The head of the 2 ← 0 band of ²⁸Si¹²C⁺

For the ⁴Σ⁻ state of ²⁸Si¹²C⁺, with electron spin ignored, let ρ = r/(1.824 Å) > 0 be the scaled bond length and z = 1 − 1/ρ. At rotational quantum number J, in cm⁻¹,

H_J = 0.6034(−d²/dρ² + J(J + 1)/ρ²) + V, V = 276100z² − 275000z³ − 308000z⁴ − 284000z⁵ + 5100000z⁶.

The constant B = 0.6034 belongs to the reduced mass 8.3979 u. V was fitted to B3LYP/def2-TZVPP energies from 1.58 to 2.24 Å (rms error 3 cm⁻¹ about its unrounded minimum) and made to keep a single well outside that range; the rounded numbers define H_J.

Its eigenvalues are E(v, J), v = 0, 1, …. The R branch has lines R(J) = E(2, J + 1) − E(0, J). Find a J at which they stop rising and turn back, and prove it. All claims are about this model, not about experiment.

Bounds, including derived ones, are rounded outwards (lower ones down, upper ones up). Widths come from the rounded bounds, not all of which are printed.

An uncertified grid solution has rotational constants B₀ = 0.60071 and B₂ = 0.58986. With m = J + 1 the lines are then near 1598.58 + 1.19057m − 0.01085m², highest at J ≈ 53.9. The centrifugal term −4Dm³, with D = 0.6034²/276100 = 1.32×10⁻⁶, moves this to 51.8, and the grid's own lines peak at J = 51. A proof needs opposite signs for

R(51) − R(50) = E(2, 52) − E(2, 51) − E(0, 51) + E(0, 50),
R(52) − R(51) = E(2, 53) − E(2, 52) − E(0, 52) + E(0, 51).

Upper bounds alone decide neither. Sharp lower bounds up to v = 2 need a rough one on v = 3. Sturm's theorem gives V ≥ 199000z² on z < 1. This Kratzer potential has the exact levels 199000·(1 − g/n²), with g = 199000/0.6034 = 329797.812 and n = v + ½ + √(g + (J + ½)²). Hence E(3, 50) ≥ 3903.1 (n = 579.996368), E(3, 51) ≥ 3962.6 (n = 580.084827), E(3, 52) ≥ 4023.2 (n = 580.175006) and E(3, 53) ≥ 4085 (n = 580.266905).

At J = 52, the 3 functions ρ^(664.3 + k) exp(−655ρ), k = 0, 1, 2, have Ritz values θ = 2052.29, 2842.54, 3621.59, rounded up. The residuals (H − θᵢ)φᵢ of the Ritz vectors have the Gram matrix

G ≈ [202.9, −67.55, 20.34; −67.55, 814.2, −238.0; 20.34, −238.0, 1953].

The distances to 4023.2 are d = 1971, 1181, 401.6. Lehmann's lower bounds are the eigenvalues of the matrix form of Temple's formula,

θᵢδᵢⱼ − Gᵢⱼ/√(dᵢdⱼ) ≈ [2052.18, 0.04, −0.02; 0.04, 2841.84, 0.35; −0.02, 0.35, 3616.72],

namely E(0, 52) ≥ 2052.17, E(1, 52) ≥ 2841.84 and E(2, 52) ≥ 3616.72.

The table's first two rows take their upper bounds from ρ^664.3 to ρ^666.3, times exp(−655ρ), and each later row adds one power at either end. Widths of enclosures are relative to 2B = 1.2068, the spacing of lines near the band's origin. Bounds that are not printed are kept to 7 decimals. Lehmann's times leave out optimizing the Kratzer potential and the exponents.

lower bounds | width of E(0, 52) | width of E(2, 52) | R(51) − R(50) | R(52) − R(51) | time
Kratzer | 5070% | 22600% | [−334, 334] | [−333, 334] | 300 ms
Lehmann, 3 functions | 9.9% | 404% | [−5, 6] | [−6, 6] | 30 ms
Lehmann, 5 functions | 0.0057% | 391% | [−4.8, 4.8] | [−4.8, 4.8] | 30 ms
Lehmann, 7 functions | 0.00011% | 0.57% | [0.014, 0.029] | [−0.009, 0.005] | 30 ms
Lehmann, 9 functions | 8.3×10⁻⁶% | 0.035% | [0.02142, 0.02221] | [−0.00253, −0.00164] | 40 ms
Lehmann, 11 functions | 8.3×10⁻⁶% | 0.00044% | [0.021829, 0.021841] | [−0.002068, −0.002056] | 40 ms

Both signs are first decided with 9 functions. The last row gives

J | E(0, J) | E(2, J + 1) | R(J)
50 | [1929.8961096, 1929.8961097] | [3560.159263, 3560.159268] | [1630.2631533, 1630.2631584]
51 | [1990.4670281, 1990.4670282] | [3620.7520163, 3620.7520216] | [1630.2849881, 1630.2849935]
52 | [2052.1972470, 2052.1972471] | [3682.4801730, 3682.4801786] | [1630.2829259, 1630.2829316]

So the R branch of ²⁸Si¹²C⁺ turns back at J = 51, about 31.7 cm⁻¹ above the band's origin. The rigid estimate 53.9 is 3 lines too late, and the corrected one, 51.8, is 1 line too late.

Gaps and ratios use the printed bounds unless stated. Intermediate decimals and uncertified values are each rounded from full precision, but the formula for the lines and both estimates of J use the printed constants.